A renormalized lower bound for a spin-½ chain with XXZ, ZXX and YY terms

Each site n ∈ ℤ has a spin ½, with Pauli matrices Xₙ, Yₙ, Zₙ, and

H = Σₙ [XₙXₙ₊₁Zₙ₊₂ + ZₙXₙ₊₁Xₙ₊₂ − YₙYₙ₊₁].

Bound the ground-state energy per site, e, by consistent marginals that a matrix-product tensor compresses.

Bounds are rounded outwards (lower ones down, upper ones up). Gaps come from the printed numbers.

Take the matrix-product state with A(↑) = [[−7, 8], [−8, −2]] and A(↓) = [[12, 4], [−4, 4]]. On the entries 11, 12, 22 of a symmetric M, its transfer map M → ΣAMAᵀ is [[193, −16, 80], [8, −18, 0], [80, 0, 20]], with leading eigenvalue 223.86. Contracting with the left and right fixed points [[0.718, −0.024], [−0.024, 0.282]] and [[0.718, 0.024], [0.024, 0.282]] (shown rounded) gives ⟨XₙXₙ₊₁Zₙ₊₂⟩ = −0.3889, ⟨ZₙXₙ₊₁Xₙ₊₂⟩ = −0.3889 and ⟨YₙYₙ₊₁⟩ = 0.6749, so e ≤ −1.452. Bond dimension χ = 48 gives e ≤ −1.639. The best product state found has −1.000, which puts the correlation energy at about 0.639. Gaps to −1.639, in brackets below, are fractions of that.

Minimizing the energy over density matrices of a window whose left and right marginals agree gives e ≥ −3.00001 on 3 sites (213%), −1.869 on 4 (36%), −1.869 on 5 (36%), −1.869 on 6 (36%), −1.732 on 7 (15%) and −1.732 on 8 (15%), the last in 9 s.

Beyond six sites, keep only ω = (1⊗W⊗1)ρ(1⊗W⊗1)ᵀ, of side 4χ², where W sends the inner spins to the product of their matrices: ↑↑ → [[−15, −72], [72, −60]], ↑↓ → [[−116, 4], [−88, −40]], ↓↑ → [[−116, 88], [−4, −40]], ↓↓ → [[128, 64], [−64, 0]], and so on. If R and L multiply in one more spin's matrix on the right and on the left, the next length's ω′ ⪰ 0 has tr_right ω′ = (1⊗R)ω(1⊗R)ᵀ and tr_left ω′ = (L⊗1)ω(L⊗1)ᵀ. The state is also averaged over the rotation by π about z, which the six-site ρ must respect. The true state meets all these conditions whatever the tensor, so each entry below is a lower bound on e. A column ends when it stalls, closes the gap or grows costly.

sites | side of ρ | the tensor above | a χ = 3 tensor with energy −1.512 | a χ = 4 tensor with energy −1.574
8 | 256 | −1.732 (15%), 0.09 s | −1.732 (15%), 0.3 s | −1.732 (15%), 2 s
12 | 4096 | −1.725 (13%), 0.2 s | −1.711 (11%), 0.9 s | −1.695 (8.8%), 9 s
16 | 65536 | −1.723 (13%), 0.2 s | −1.705 (10%), 2 s | −1.680 (6.4%), 14 s
24 | 2²⁴ | −1.721 (13%), 0.3 s | −1.704 (10%), 3 s | −1.678 (6.1%), 30 s

Compression leaves a gap of 0.039 at best in this table, 2.4 times smaller than the 0.093 of eight full sites. A random χ = 2 tensor gives −1.734 (15%) on 12 sites. Altogether −1.678 ≤ e ≤ −1.639. The lower bound comes from the table's entry for 24 sites and χ = 4, and the upper from the state with χ = 48, by separate certificates that are not printed.

uncertified mean | optimum on 24 sites, χ = 4 | a trial state of large χ
XₙXₙ₊₁Zₙ₊₂ | −0.4784 | −0.4598
ZₙXₙ₊₁Xₙ₊₂ | −0.4784 | −0.4598
YₙYₙ₊₁ | 0.7203 | 0.7204